Flux 0 or π in the Hubbard model on a chain with four-rings and five sites per cell

Spin-½ electrons move on an infinite one-dimensional lattice with sites A, B, C, D and E in each cell. Each cell's bonds, with the far end's cell offset in brackets, are of four types:
  α: A–D, B–D
  β: A–E, B–C(1)
  γ: C–D, D–E(1)
  δ: C–E
Coordination numbers are 2 for A and B, 3 for C and E, and 4 for D.

  H = −Σ_bonds t T_ij + Σ_sites U d_i,

with T_ij = Σ_σ (c†_iσ c_jσ + h.c.), n_i = n_i↑ + n_i↓ and d_i = n_i↑ n_i↓. Here t = 1 and U = 8. In a second model t has the opposite sign on C–D and D–E(1), in every cell. Which has the lower ground-state energy per site e, at n = 1/5, 2/5, 4/5, 1 and 6/5 electrons per site?

Bounds are rounded outwards (lower ones down, upper ones up). Gaps come from the printed numbers.

Only the product of signs around a ring matters. The mean diagonal element of the k-th power of the matrix −t_ij sums closed walks of k steps. For k = 2 to 6 it is 2.8, 0, 17.2, 0 and 122.8 in the first model, and 2.8, 0, 10.8, 0 and 46 in the second, so rings of four sites tell them apart.

Lower bounds come from Anderson's argument. In a symmetry-averaged state equivalent terms have equal means, so one cell of H − μ Σ n_i has the same mean as any cluster operator h with the same total coefficient for each type of term. That mean is at least the lowest level of h over all particle numbers. The equivalent sites are A ~ B and C ~ E. In the second model the symmetries may change signs of c, so within a type a hopping on a reversed bond counts with a minus sign. The coefficients are optimized on the sites A0 C0 D0 E0, and then on A0 B0 D0 A1 C1 D1 E1, there with T_ij and S_i·S_j allowed on further pairs (S_i the spin at i), in 2 s a point. Sites are named by position, so B1 is site B of cell 1. Upper bounds are from matrix-product states of bond dimension up to 56. The gap between the two is given relative to the energy that the upper bound gains over uncorrelated sites, filled at random so as to minimize just the on-site terms.

For the first model at n = 4/5, with sites numbered from 1 as listed, the coefficients on four sites, at μ = 1.29, round to
  h = −2 T_13 − 2 T_14 − 2 T_23 − T_24 + 16 d_1 + 8.44 d_2 + 7.56 d_4 + 8 d_3 − 2.58 n_1 − 1.4 n_2 − 1.18 n_4 − 1.29 n_3.
With 0, 1, 2, … electrons the lowest levels are about 0.00, −5.33, −9.16, −9.751, −9.749, −3.89, 2.75, 12.59, 27.10. The proved minimum gives e ≥ [−9.7507 + 1.29 × 4]/5 ≥ −0.919.

For the second, the coefficients on four sites, at μ = 1.066, round to
  h = −2 T_13 − 2 T_14 + 2 T_23 − T_24 + 16 d_1 + 8.721 d_2 + 7.279 d_4 + 8 d_3 − 2.132 n_1 − 1.142 n_2 − 0.99 n_4 − 1.066 n_3.
The levels are about 0.00, −4.56, −7.72, −9.194, −9.194, −2.84, 4.96, 14.49, 29.34. The proved minimum gives e ≥ [−9.1940 + 1.066 × 4]/5 = −0.986.

The table's other lower bounds, including all those on 7 sites, come from separate certificates that are not shown. Unless stated otherwise, what follows uses the better lower bound in each row.
n | model | lower bound, 4 sites | lower bound, 7 sites | upper bound | uncorrelated sites | gap
1/5 | first | −0.588 | −0.556 | −0.526 | 0 | 5.7%
1/5 | second | −0.461 | −0.442 | −0.429 | 0 | 3.0%
2/5 | first | −1.005 | −0.883 | −0.827 | 0 | 6.8%
2/5 | second | −0.854 | −0.772 | −0.731 | 0 | 5.6%
4/5 | first | −0.919 | −0.773 | −0.695 | 0 | 11%
4/5 | second | −0.986 | −0.846 | −0.783 | 0 | 8.0%
1 | first | −0.641 | −0.459 | −0.400 | 0 | 15%
1 | second | −0.749 | −0.501 | −0.436 | 0 | 15%
6/5 | first | 0.681 | 0.827 | 0.905 | 1.600 | 11%
6/5 | second | 0.614 | 0.754 | 0.817 | 1.600 | 8.0%

The second energy minus the first lies, at
  n = 1/5: between −0.442 + 0.526 = 0.084 and −0.429 + 0.556 = 0.127, so the first model is lower.
  n = 2/5: between −0.772 + 0.827 = 0.055 and −0.731 + 0.883 = 0.152, so the first model is lower.
  n = 4/5: between −0.846 + 0.695 = −0.151 and −0.783 + 0.773 = −0.01, so the second model is lower.
  n = 1: between −0.501 + 0.400 = −0.101 and −0.436 + 0.459 = 0.023, so these bounds do not decide. The trial energies differ by −0.036.
  n = 6/5: between 0.754 − 0.905 = −0.151 and 0.817 − 0.827 = −0.01, so the second model is lower.
The 4-site bounds already decide n = 1/5. By continuity the two energies cross between n = 2/5 and 4/5.